Bound states of a network with eight attractive vertices and two leads

The wires are AI, CD, DE, GI, GJ of length 1; AB, AC, BH, EF, EH, FG, IJ of length 2. Half-infinite leads start at J (two of them). A continuous ψ has the energy ∫ψ′² + Σαψ(vertex)², with α = −2 at B, C, D and G; α = −1 at A, E, F and H; α = 0 at I and J. Count the levels λ = −κ² below the continuum, and bound them.

Bounds on λ and κ are rounded outwards (lower ones down, upper ones up), and for the supersolution κ coth κℓ is rounded down and κ/sinh κℓ up. Percentages and factors come from the printed bounds, and are rounded up.

For given vertex values, named after the vertices, the least energy is approached with ψ linear on the wires and nearly constant on the leads:

A² − B² − C²/2 + E² + G²/2 + 5I²/2 + 3J²/2 − AB − AC − 2AI − BH − 2CD − 2DE − EF − EH − FG − 2GI − 2GJ − IJ
= −(B + A/2 + H/2)² − (1/2)(C + A + 2D)² + 2(D + A/2 − E/2)² + (1/4)(H + A − 2E)² + (A + E − I)² − (3/2)(E + F/3 − 2I/3)² + (1/6)(F − 3G − 2I)² − (G + 2I + J)² + (11/2)(I + 3J/11)² + (23/11)J².

With four negative squares, there are exactly four negative levels.

Cutting every wire at its midpoint lowers all levels, and forcing ψ = 0 at a vertex's neighbours raises the lowest. Either way, each attractive vertex is left at the centre of a star, whose κ solves one equation.

vertex | cut star | pinned star
A, E | κ[tanh(κ/2) + 2 tanh(κ)] = 1, κ ≤ 0.67 | unbound: Σ1/ℓ = 2 ≥ 1
B | κ[2 tanh(κ)] = 2, κ ≤ 1.2 | κ[2 coth(2κ)] = 2, κ ≥ 0.957
C | κ[tanh(κ/2) + tanh(κ)] = 2, κ ≤ 1.362 | κ[coth(κ) + coth(2κ)] = 2, κ ≥ 0.742
D | κ[2 tanh(κ/2)] = 2, κ ≤ 1.544 | unbound: Σ1/ℓ = 2 ≥ 2
F, H | κ[2 tanh(κ)] = 1, κ ≤ 0.772 | unbound: Σ1/ℓ = 1 ≥ 1
G | κ[2 tanh(κ/2) + tanh(κ)] = 2, κ ≤ 1.107 | unbound: Σ1/ℓ = 5/2 ≥ 2

So −2.39 ≤ λ₁ ≤ −0.915.

For given vertex values, the least energy plus κ²∫ψ² is a quadratic form. Its matrix Q has the diagonal α + κ×(leads) + Σκ coth κℓ and the off-diagonals −κ/sinh κℓ. At κ = 1.28, (κ coth κℓ, κ/sinh κℓ) is (1.494, 0.772) for ℓ = 1; (1.295, 0.200) for ℓ = 2. Rounded down and applied to (4, 3, 50, 50, 13, 2, 1, 3, 1, 1), Q gives

A: 3.084×4 − 0.200×(3 + 50) − 0.772×1 = 0.964
B: 0.590×3 − 0.200×(4 + 3) = 0.37
C: 0.789×50 − 0.200×4 − 0.772×50 = 0.05
D: 0.988×50 − 0.772×(50 + 13) = 0.764
E: 3.084×13 − 0.772×50 − 0.200×(2 + 3) = 0.492
F: 1.590×2 − 0.200×(13 + 1) = 0.38
G: 2.283×1 − 0.200×2 − 0.772×(1 + 1) = 0.339
H: 1.590×3 − 0.200×(3 + 13) = 1.57
I: 4.283×1 − 0.772×(4 + 1) − 0.200×1 = 0.223
J: 5.349×1 − 0.772×1 − 0.200×1 = 4.377

Such a positive vector with no negative row (a supersolution) makes Q positive semidefinite, so λ₁ ≥ −1.6384. In general Q has one negative pivot for each level below −κ². Take the pivots from A to J.

At κ = 1.274 they are 3.07, 0.566, 0.767, 0.201, 0.090, 1.13, 2.23, 0.766, 2.41, 4.95, and at 1.273 the negative one is H's −15, so −1.6231 ≤ λ₁ ≤ −1.6205.
At κ = 1.014 they are 2.42, 0.069, 0.327, −1.55, 2.88, 1.07, 1.62, 0.045, 0.168, 0.858, and at 1.013 the negative ones are D's −1.6 and I's −7.4, so −1.0282 ≤ λ₂ ≤ −1.0261.
At κ = 0.651 they are 1.65, −0.579, −0.183, 5.04, 1.47, 0.411, 0.674, 0.586, 1.38, 0.017, and at 0.65 the negative ones are B's −0.58, C's −0.18 and J's −0.022, so −0.4239 ≤ λ₃ ≤ −0.4225.
At κ = 0.474 they are 1.36, −0.855, −0.400, 2.47, 0.981, 0.092, −1.23, 0.583, 0.780, 0.050, and at 0.473 the negative ones are B's −0.86, C's −0.40, G's −1.3 and J's −0.045, so −0.22468 ≤ λ₄ ≤ −0.22372.

Against those upper bounds, κ² of the deepest cut stars overstates the binding energies by at most 48%, 81%, a factor of 3.5 and a factor of 5.5, and the supersolution, with κ set just above the numerical ground state's, overstates the first by at most 1.2%.

With R the inverse of the zero-energy form's matrix, changing one α by −1/Rᵥᵥ makes that form singular, and a level passes through zero.

vertex | α | Rᵥᵥ | the count becomes
A | −1 | 10/23 | 5 for α < −33/10 ≈ −3.30
B | −2 | −4/23 | 3 for α ≥ 15/4
C | −2 | −4/23 | 3 for α ≥ 15/4
D | −2 | 15/46 | 5 for α < −76/15 ≈ −5.07
E | −1 | −4/23 | 3 for α ≥ 19/4
F | −1 | 38/23 | 5 for α < −61/38 ≈ −1.61
G | −2 | −4/23 | 3 for α ≥ 15/4
H | −1 | 42/23 | 5 for α < −65/42 ≈ −1.55
I | 0 | 5/23 | 5 for α < −23/5
J | 0 | 11/23 | 5 for α < −23/11 ≈ −2.09